The Hartree–Fock weight in methylglyoxal, from energy moments

Methylglyoxal, C₃H₄O₂, has the SMILES CC(=O)C=O, whose order numbers its heavy atoms. The conformer taken has these (x, y, z) in Å and their images under x → −x: C1 (0, −0.67, 0.96), C2 (0, −0.36, −0.51), O3 (0, −1.19, −1.40), C4 (0, 1.12, −0.92), O5 (0, 2.03, −0.12), H on C1 (0.88, −0.22, 1.44), H on C1 (0, −1.75, 1.12), H on C4 (0, 1.27, −2.02). Ĥ is the Coulomb Hamiltonian of 8 electrons (30 more are frozen) in 8 orbitals: 2a″² 15a′² 3a″² 16a′² of Hartree–Fock (RHF) in cc-pVDZ, and the span of their 4 most occupied MP2 natural virtuals. Its rounded integrals define a finite-basis problem, not the continuum one. Energies are in mEh, with totals counted from E(RHF) = −265.661 Eh. The Fock levels are 2a″ −550 (41% on O5), 15a′ −509, 3a″ −508 (48% on O3), 16a′ −420 (32% on O3), 4a″ 195 (30% on C4), 5a″ 426 (36% on C2), 17a′ 853 and 18a′ 926. Percentages are uncertified weights of orbitals on atoms and, below, of vectors in excitations i → a of the RHF determinant (only the largest are listed).

ψ is the lowest of 900 ¹A′ states (in Cs), with energy E₀. Bound w = |⟨Φ|ψ⟩|², for the RHF determinant Φ, from its Lanczos coefficients a_k (diagonal) and b_k, which encode its energy moments, and a sharp floor under the second level. Bounds are rounded outwards. Widths are taken from the printed bounds; other table entries, intermediate steps and diagnostics use unrounded values.

As exceptions, (V/D)², the share of the variance and the share of the slack come from the printed numbers.

The second ¹A′ level (68% 3a″ → 4a″), rounded down, is β = 405. A verified Cholesky factorization of Ĥ − β plus a rank-one term proves that only ψ lies below it (this step needs the whole matrix, and is not timed below). So w is Φ's whole weight below 405. These are the heaviest excitations in ψ, each with the norm V and mean energy D of its part of ĤΦ, and the first-order weight (V/D)² (all uncertified):
excitation | coupling V | energy D | (V/D)² | weight in ψ
3a″² → 4a″² | 90 | 968 | 0.0086 | 0.0086
2a″ 3a″ → 4a″ 5a″ | 95 | 1369 | 0.0048 | 0.0066
2a″² → 4a″² | 75 | 1063 | 0.0050 | 0.0049
2a″² → 4a″ 5a″ | 74 | 1482 | 0.0025 | 0.0041
3a″ 16a′ → 4a″ 17a′ | 98 | 1593 | 0.0038 | 0.0027

Their V² make up 29% of the variance, b₁² = 363.90². With a₁ = 0, Cantelli's inequality gives w ≥ 405²/(405² + 363.90²) ≈ 0.553. Next, a₂ = 1777.79, so the Ritz values are 888.895 ∓ √(888.895² + 363.90²) = −71.60 and 1849.39. As E₀ is below the first, averaging (Ĥ − 1849.39)² in Φ gives w ≤ (363.90² + 1849.39²)/1920.99² ≈ 0.963 (Gauss). For the other side, the pivots of the Lanczos matrix minus β start from d₁ = −405, with d₂ = 1777.79 − 405 + 363.90²/405 = 1699.8. Closing the chain with a* = β + b₂²/d₂ = 405 + 621.35²/1699.8 = 632.1 makes β an eigenvalue, with the levels −98.3, 405 and 2103.2 (Gauss–Radau) and the lowest eigenvector (1, −0.2701, 0.2297). No spectrum with these moments has less weight below β (Chebyshev–Markov–Stieltjes), so w ≥ 1/(1 + 0.2701² + 0.2297²) ≈ 0.888.

Repeating this for 9 steps (3 ms to find a_k and b_k), the lowest levels also enclose E₀ (Lehmann, Ritz). The last column uses the uncertified w = 0.94642:
k | a_k | b_k | d_k | a* | E₀ ≥ | E₀ ≤ | w ≥ | w ≤ | width/(1 − w)
1 | 0 | 364 | −405 | 78 | −327.0 | 0 | 0.553 | 1 | 8.3
2 | 1778 | 621 | 1700 | 632 | −98.3 | −71.6 | 0.888 | 0.963 | 1.4
3 | 2404 | 1257 | 1772 | 1297 | −84.2 | −77.8 | 0.930 | 0.954 | 0.45
4 | 2781 | 1173 | 1484 | 1332 | −81.5 | −79.8 | 0.9410 | 0.9487 | 0.14
5 | 3568 | 1384 | 2236 | 1261 | −80.68 | −80.29 | 0.9450 | 0.9472 | 0.041
6 | 3300 | 1653 | 2039 | 1745 | −80.52 | −80.39 | 0.94602 | 0.94678 | 0.014
7 | 3605 | 1669 | 1860 | 1903 | −80.470 | −80.431 | 0.94629 | 0.94659 | 0.0056
8 | 3647 | 1589 | 1744 | 1852 | −80.458 | −80.444 | 0.94638 | 0.94650 | 0.0022
9 | 2832 | 1288 | 980 | 2098 | −80.4553 | −80.4512 | 0.946408 | 0.946448 | 0.00075

At k = 3, 68% of the slack is in the lower bound, whose spectrum puts 0.033 at 405. The true second level has 0.00014, and the heaviest excited levels have 0.0044 at 826 (36% 2a″² → 4a″²), 0.0098 at 880 (30% 3a″² → 4a″²) and 0.0040 at 1956 (11% 16a′² → 18a′²), uncertified. Lowering β to 162 or 17 would leave w ≥ 0.882 or 0.659. Knowing E₀ = −80.45 would give Eckart's w ≥ 405/485.45 ≈ 0.834, and Gordon's w ≤ 1/(1 + (80.45/363.90)²) ≈ 0.954, and then [0.936, 0.949] at k = 2, [0.9438, 0.9469] at k = 3 and [0.94584, 0.94657] at k = 4.

Varying C1–C2 (moving its two sides rigidly), with new orbitals each time:
C1–C2 | b₁ | a₂ | b₂ | β | w ≥ (Cantelli) | w at k = 2 | w later | heaviest excitation
1.30 Å | 375 | 1787 | 657 | 392 | 0.521 | [0.873, 0.961] | [0.9403, 0.9428] at k = 5 | 0.88% 2a″² → 4a″²
1.50 Å | 364 | 1778 | 621 | 405 | 0.553 | [0.888, 0.963] | [0.9450, 0.9472] at k = 5 | 0.86% 3a″² → 4a″²
1.80 Å | 325 | 1651 | 562 | 414 | 0.618 | [0.905, 0.966] | [0.9489, 0.9538] at k = 4 | 1.1% 3a″² → 4a″²
2.00 Å | 303 | 1576 | 604 | 381 | 0.612 | [0.892, 0.967] | [0.9470, 0.9492] at k = 5 | 1.2% 3a″² → 4a″²
2.40 Å | 290 | 1463 | 705 | 251 | 0.428 | [0.795, 0.965] | [0.9073, 0.9121] at k = 6 | 5.1% 16a′² → 17a′²

So w rises at each step up to 1.80 Å.